Closed-form bounds for a C₂₄H₁₆ hydrocarbon with five hexagons in the Hubbard model

The molecule is C₂₄H₁₆, with the SMILES C=Cc1cc2ccc3cccc4cc(-c5ccccc5)c(c1)c2c34. Its 24 carbons, numbered in that order, have one π orbital each, and the 28 bonds are 1–2–…–20, 21–22, 23–24, 3–22, 5–23, 8–24, 12–24, 14–21, 15–20 and 21–23. The Hamiltonian is H = −t Σ hᵢⱼ + U Σ nᵢ↑nᵢ↓, where hᵢⱼ = Σσ (c†ᵢσ cⱼσ + h.c.) hops along a bond. Here t = 1 and U = 2, so energies are in units of t.

We bracket E₀, the lowest energy of this finite lattice model with 24 π electrons, from the bond graph and its spectrum. Working figures are rounded, while bounds come from interval arithmetic.

Bounds are rounded outwards (lower ones down, upper ones up), and working figures to the nearest. Gaps and percentages come from the printed bounds, and a percentage after “at least” is rounded down.

The graph is bipartite, with the 12 atoms 1, 3, 5, 7, 9, 11, 13, 15, 17, 19, 21 and 24 on one sublattice and 12 on the other, so by Lieb's theorem the ground state has spin 0. Its adjacency matrix A has no zero eigenvalues, and the eigenvalues are ±x, where y = x² solves y¹² − 28y¹¹ + 337y¹⁰ − … + 144 = 0. So x = 2.5798, 2.1728, 2.0783, 1.7810, 1.6158, 1.3049, 1.1832, 1.0850, 1, 0.8172, 0.6364 and 0.4109. Dropping the repulsion gives E₀ ≥ −2Σx ≥ −33.331.

Langer and Mattis's bound splits H − 12 by spin, into two copies of Tσ + 0.5Σsᵢ(nᵢσ − ½), where Tσ is one spin's hopping and sᵢ = 2nᵢ,−σ − 1 = ±1 is conserved. With s the diagonal matrix of those signs, each is at least −½tr√(A² + 0.25 − 0.5(As + sA)). Changing sign on one sublattice reverses only the last term, so by concavity it can be dropped:
E₀ ≥ 12 − tr√(A² + 0.25) ≈ 12 − 2(2.6278 + 2.2296 + 2.1376 + 1.8499 + 1.6914 + 1.3974 + 1.2845 + 1.1947 + 1.1180 + 0.9580 + 0.8093 + 0.6472) = −23.8908, and the certified bound is E₀ ≥ −23.891.

Counting closed walks avoids the eigenvalues. From tr A² = 56, Jensen's inequality gives E₀ ≥ 12 − 24√(7/3 + 0.25) ≥ −26.575. The graph has 28 bonds, 41 two-bond paths, 61 three-bond paths, nine three-armed stars and five 6-cycles, so tr A⁴ = 2×28 + 4×41 = 220 and tr A⁶ = 2×28 + 12×41 + 6×61 + 12×9 + 12×5 = 1082. The Gauss rule with these moments of y = x² has nodes at the roots of 134y² − 853y + 762, 1.0748 and 5.2909, with weights 16.8358 and 7.1642. It can only overestimate √(y + 0.25), whose fourth derivative is negative, so E₀ ≥ −24.242, which recovers 87% of the 2.684 that Jensen lost.

From above, the free determinant has double occupancy 1/4 on each atom, so E₀ ≤ 12 − 2Σx ≤ −21.330.

The free determinant Φ can also be mixed with Σ(nᵢ↑ − ½)(nᵢ↓ − ½)Φ. Φ's bond orders pᵢⱼ = (sign A)ᵢⱼ run from 0.387 on 14–15 to 0.912 on 1–2. Before rounding, they have Σp⁴ = 4.3674 over all pairs and Σp³ = 6.5107 over bonds. By Wick's theorem the new state has norm² v = (24 + 2×4.3674)/16 = 2.0459, and lies (33.3306 + 2×6.5107)/(4v) = 5.6640 above Φ. This two-state mixture has about −21.3306 + 2.8320 − √(2.8320² + 4v), and gives E₀ ≤ −22.523.

With the two-state mixture, −23.891 ≤ E₀ ≤ −22.523, a gap of 6.1% of that state's binding energy from separate atoms. A matrix-product state of bond dimension 200 reaches −22.880, so at least 26% of that gap is on the upper side. The ground state is also a trial state at any other U′, with energy E₀ + (U′ − 2)D, where D = Σ⟨nᵢ↑nᵢ↓⟩. Langer and Mattis's bound is −30.506 at U′ = 0.5 and −18.098 at U′ = 4, so (−18.098 + 22.880)/2 ≤ D ≤ (−22.880 + 30.506)/1.5. The mean double occupancy D/24 therefore lies between 0.099 and 0.212.